4 particles with the Gaussian core exp(−2r²) in a periodic 2D cell

4 identical classical particles lie in a periodic cell of area 4, which is a rhombus with cos γ = 1/4. They and their images interact by v(r) = exp(−2r²). Enclose e₀, the least value of the energy per particle e.

Bounds, including those on the frustration, are rounded outwards (lower ones down, upper ones up). Gaps come from the printed bounds.

The edges are 2.033, 2.033, and the wave exp(2πik·x) with indices (n₁ n₂) has k² = q/7.746, where q = 2n₁² + 2n₂² − n₁n₂. Take Ewald's split v = s + w with w = v and s = 0, as this Gaussian is wide, and let a hat denote the Fourier transform. Then e = b + ½ Σ s(r) + ½ Σ m ŵ(k). The first sum is over a particle's partners and images, averaged over particles, and the second over k ≠ 0, with m = |Σ exp(2πik·x)|²/16. The constant is b = [ŵ(0) − w(0)]/2 = 0.2853982. Both sums are nonnegative, so e₀ ≥ 0.2853.

A Bravais lattice fits if its reciprocal basis has integer indices with determinant ±4. The best found are:
basis | q | first three r (partners) | ½ Σ m ŵ | e, at most
(1 2) (2 0) | 8, 8 | 1.016 (4), 1.245 (2), 1.607 (2) | 0.019974 | 0.305373
(1 −1) (2 2) | 5, 12 | 0.803 (2), 1.245 (2), 1.481 (4) | 0.0658 | 0.3512
(1 1) (2 −2) | 3, 20 | 0.622 (2), 1.245 (2), 1.607 (2) | 0.233 | 0.519
(1 0) (1 4) | 2, 30 | 0.508 (2), 1.016 (2), 1.524 (2) | 0.449 | 0.735
The best of 304 numerical descents is lower by 3.4×10⁻⁵. Its fractional coordinates are about (0 0), (0.37 0.5), (0.5 0), (0.87 0.5). A particle's nearest partners average 1 at 0.99, 2 at 1.02 and 2 at 1.10, and its verified energy gives e₀ ≤ 0.305339.

Following Delsarte and Yudin, move a function g(x) = Σ g_k cos(2πk·x)/4 from the first sum to the second. Both stay nonnegative if g lies below s summed over images and g_k ≥ −ŵ(k), and the bound rises by [g₀ − g(0)]/2. Linear programs find g, and Taylor bounds on boxes prove the inequality. Gaps are relative to the 0.0199 between b and the upper bound. Unused waves have g_k = 0, so their ½ Σ m ŵ is dropped, which is listed for the best trial on the same scale. The relaxed (dual) optimum can give an unused wave an impossible m ≤ −0.002, and the first with k² < 5.5 is named.
q up to | waves | lower bound | gap | dropped | violated | seconds
2 | 4 | no gain | – | 100% | – | 0.02
5 | 8 | no gain | – | 100% | m(3 1) = −0.011 | 0.02
8 | 16 | 0.30411 | 6.2% | 3.9% | m(3 0) = −0.26 | 0.05
17 | 26 | 0.305086 | 1.3% | under 0.1% | m(3 0) = −0.34 | 0.1
23 | 40 | 0.305234 | 0.53% | under 0.1% | – | 0.07
38 | 66 | 0.305234 | 0.53% | under 0.1% | – | 0.05
So 0.305234 ≤ e₀ ≤ 0.305339.

Some waves of the best certificate, with m averaged over those related by symmetry (uncertified; 0 means zero within the solvers' tolerance):
indices | number | q | k | ŵ | ŵ + g_k | m, relaxed | m, trial
(1 0) | 4 | 2 | 0.508 | 0.439 | 0.296 | 0 | 4.2×10⁻⁵
(1 1) | 2 | 3 | 0.622 | 0.232 | 0.143 | 0 | 0
(1 −1) | 2 | 5 | 0.803 | 0.0650 | 0 | 0.0031 | 0
(2 0) | 4 | 8 | 1.016 | 0.00961 | 0 | 0.73 | 0.75
(2 1) | 4 | 8 | 1.016 | 0.00961 | 0 | 0.25 | 0.25
(2 −1) | 4 | 12 | 1.245 | 0.000752 | 0 | 0.29 | 0.26
(2 2) | 2 | 12 | 1.245 | 0.000752 | 0 | 0.54 | 0.51
(3 1) | 4 | 17 | 1.481 | 3.11×10⁻⁵ | 0 | 0.019 | 0
(3 0) | 4 | 18 | 1.524 | 1.64×10⁻⁵ | 0.00058 | 0 | 0.00038
Over all waves, and from unrounded values, the trial's ½ Σ (ŵ + g_k) m is 25% of the gap, with 24% from (1 0), and its pairs' s − g is the rest.

The infinite triangular crystal has e = 0.301194. This cell provably frustrates it, by between 0.00404 and 0.00415 per particle.